Bose–Hubbard model on the hexagonal close-packed lattice at fixed chemical potential: moment bootstrap

Each site of the infinite hexagonal close-packed lattice holds any number of bosons, n = b†b. A site has 6 in-plane bonds and 6 interlayer bonds.
H = −Σ_in-plane (b_i†b_j + h.c.) − 3 Σ_interlayer (b_i†b_j + h.c.) + 15 Σ n_i(n_i − 1) − 4 Σ n_i.
Bound e, the lowest energy per site over all particle numbers.

Bounds and proved ranges are rounded outwards (lower ends down, upper ends up). Gaps come from the rounded bounds.

For a first lower bound, dropping (b_i − b_j)†(b_i − b_j) ≥ 0 from every bond leaves 15n(n − 1) − 28n on each site. For n = 0, 1, 2, … this convex function starts 0, −28, −26, 6, so e ≥ −28.

Trial states give the upper bounds −17.85 from a mean-field product with ⟨n⟩ = 1.19 and |⟨b⟩| = 1.03; −17.90 from a product of clusters of 4 sites.

The bootstrap works with the moments of a large periodic lattice's ground state, which stays a ground state when averaged over the space group, complex conjugation and the global phase. Let 1 be a neighbour of site 0 across an in-plane bond and 2 be a neighbour across an interlayer bond, and average over the choices. Then
e = −4⟨n⟩ + 15⟨b†²b²⟩ − 6⟨b₀†b₁⟩ − 18⟨b₀†b₂⟩.
Minimizing this under constraints that the ground state obeys gives a lower bound. For any operators O, the matrix ⟨O†O′⟩ is positive (positivity), and ⟨[H, O]⟩ = 0 (stationarity). As no O can lower the energy, the matrix G(O, O′) = ½⟨O†[H, O′] + O′†[H, O]⟩ is positive too (stability). For example,
G(b, b) = 4⟨n⟩ − 30⟨b†²b²⟩ + 6⟨b₀†b₁⟩ + 18⟨b₀†b₂⟩
G(b†, b†) = −4 + 56⟨n⟩ + 30⟨b†²b²⟩ − 6⟨b₀†b₁⟩ − 18⟨b₀†b₂⟩
G(n, n) = 6⟨b₀†b₁⟩ + 18⟨b₀†b₂⟩
G(b², b²) = −22⟨b†²b²⟩ − 60⟨b†³b³⟩ + 12⟨b₀†²b₀b₁⟩ + 36⟨b₀†²b₀b₂⟩
G(b†b², b†b²) = −26⟨b†²b²⟩ − 86⟨b†³b³⟩ − 30⟨b†⁴b⁴⟩ + 12⟨b₀†²b₀b₁⟩ + 36⟨b₀†²b₀b₂⟩ + 6⟨b₀†³b₀²b₁⟩ + 18⟨b₀†³b₀²b₂⟩
G(b†², b†²) = 44 + 448⟨n⟩ + 382⟨b†²b²⟩ + 60⟨b†³b³⟩ − 24⟨b₀†b₁⟩ − 72⟨b₀†b₂⟩ − 12⟨b₀†²b₀b₁⟩ − 36⟨b₀†²b₀b₂⟩
G(b, b†b²) = −26⟨b†²b²⟩ − 30⟨b†³b³⟩ + 6⟨b₀†²b₀b₁⟩ + 18⟨b₀†²b₀b₂⟩

The first rung is positivity for the operators 1, b₀², b₀³, and b, b† and n on site 0 and its 12 neighbours. Later rungs add stationarity and stability, which grow with the moments in use, and these groups of operators with their adjoints (not counting any that the first rung has):
hops (24 operators): b_i†b_j, n_j on bonds at site 0
cubics (122 operators): b_i, n_i b_i, n_i b_j, b_i†b_j² on the hops' bonds
pairs (49 operators): b_i², b_i b_j there
quartics (73 operators): b_i†²b_i², b_i†²b_i b_j, n_i n_j there
integers: ⟨O†(n₀ − m)(n₀ − m − 1)O′⟩ is positive, for m = 0…3 and O of degree 2 or less
Each dual certificate is checked in interval arithmetic. Its residual is controlled by a priori bounds ⟨b†ᵏbᵏ⟩ ≤ 2.0, 1.9, 2.1, 2.8, … for k = 1, 2, …, which follow from G(bᵏ, bᵏ) ≥ 0.

Each row keeps the earlier constraints. Where there was a choice, the first column shows the gap that each candidate would leave, and the best was taken. Gaps to −17.90 are relative to the size of the best trial state's hopping energy, which is 25.4.
gap if added | added | moments | largest matrix | e ≥ | gap | seconds (other candidates excluded)
– | first rung | 19 | 14 | −30.82 | 51% | 0.03
– | stationarity and stability | 38 | 14 | −30.82 | 51% | 0.05
hops 8.1%, cubics 8.7%, pairs 51%, quartics 34%, integers 40%* | hops | 385 | 38 | −19.95 | 8.1% | 0.7
cubics 4.3%, pairs 5.0%, quartics 3.4%, integers 8.1% | quartics | 1045 | 111 | −18.76 | 3.4% | 5
cubics 2.8%, pairs 3.3%, integers 3.3% | cubics | 3135 | 111 | −18.62 | 2.8% | 95
pairs 2.8%, integers 2.8% | pairs | 3135 | 111 | −18.62 | 2.8% | 87
– | integers | 3135 | 111 | −18.62 | 2.8% | 110
The last rung has 138 stationarity equations. Its gap is 5.2% without stability, 4.3%* without quartics, 4.1% without hops, 3.2% without cubics and still 2.8% without any one of pairs, integers or stationarity. An asterisk means that the solver stalled short of the optimum, and the entry is the best that was certified with those constraints or some of them.

Some optimal moments of the first and last rungs follow. They are uncertified, and quantities at an optimum use their unrounded values. Extremizing a moment on the last rung, with the energy held below the best trial state's, proves a range for it. A dash marks a first-rung moment that isn't in e, or a range that wasn't calculated.
moment | first rung | last rung | proved range
⟨n⟩ | 1.43 | 1.21 | 1.10 to 1.27
⟨b†²b²⟩ | 0.62 | 0.81 | 0.64 to 0.91
⟨b₀†b₁⟩ | 1.43 | 1.07 | 0.92 to 1.13
⟨b₀†b₂⟩ | 1.433 | 1.082 | –
⟨n₀n₁⟩ | – | 1.417 | –
⟨b†³b³⟩ | – | 0.289 | –
At the last optimum, G(b, b†b²)² ≤ G(b, b) G(b†b², b†b²) reads 6.06² ≤ 6.49 × 10.5. The density is strictly between 1 and 2, which excludes a Mott insulator of integer filling. In all, −18.62 ≤ e ≤ −17.90. Fitted to the last rung's moments, the operator A ≈ b₀ + 0.53n₀b₀ + 0.089 Σ_in-plane b_j − 0.25 Σ_interlayer b_j − 0.0009n₀ Σ_in-plane b_j + 0.015n₀ Σ_interlayer b_j + 0.024 Σ_in-plane n_j b_j − 0.14 Σ_interlayer n_j b_j has ⟨A†A⟩ = 0.00011 before rounding, against 1.2 for its first term alone, so its square is a nearly tight constraint.

With stationarity, stability, hops, quartics and cubics added, at other chemical potentials:
coefficient of Σ n | e ≥ | trial state's e | ⟨n⟩
11 | −4.66 | −4.21 | 0.52 to 0.71
7/2 | −10.60 | −9.99 | 0.82 to 1.00
−23/2 | −28.67 | −27.85 | 1.37 to 1.54
−19 | −40.69 | −39.78 | 1.63 to 1.80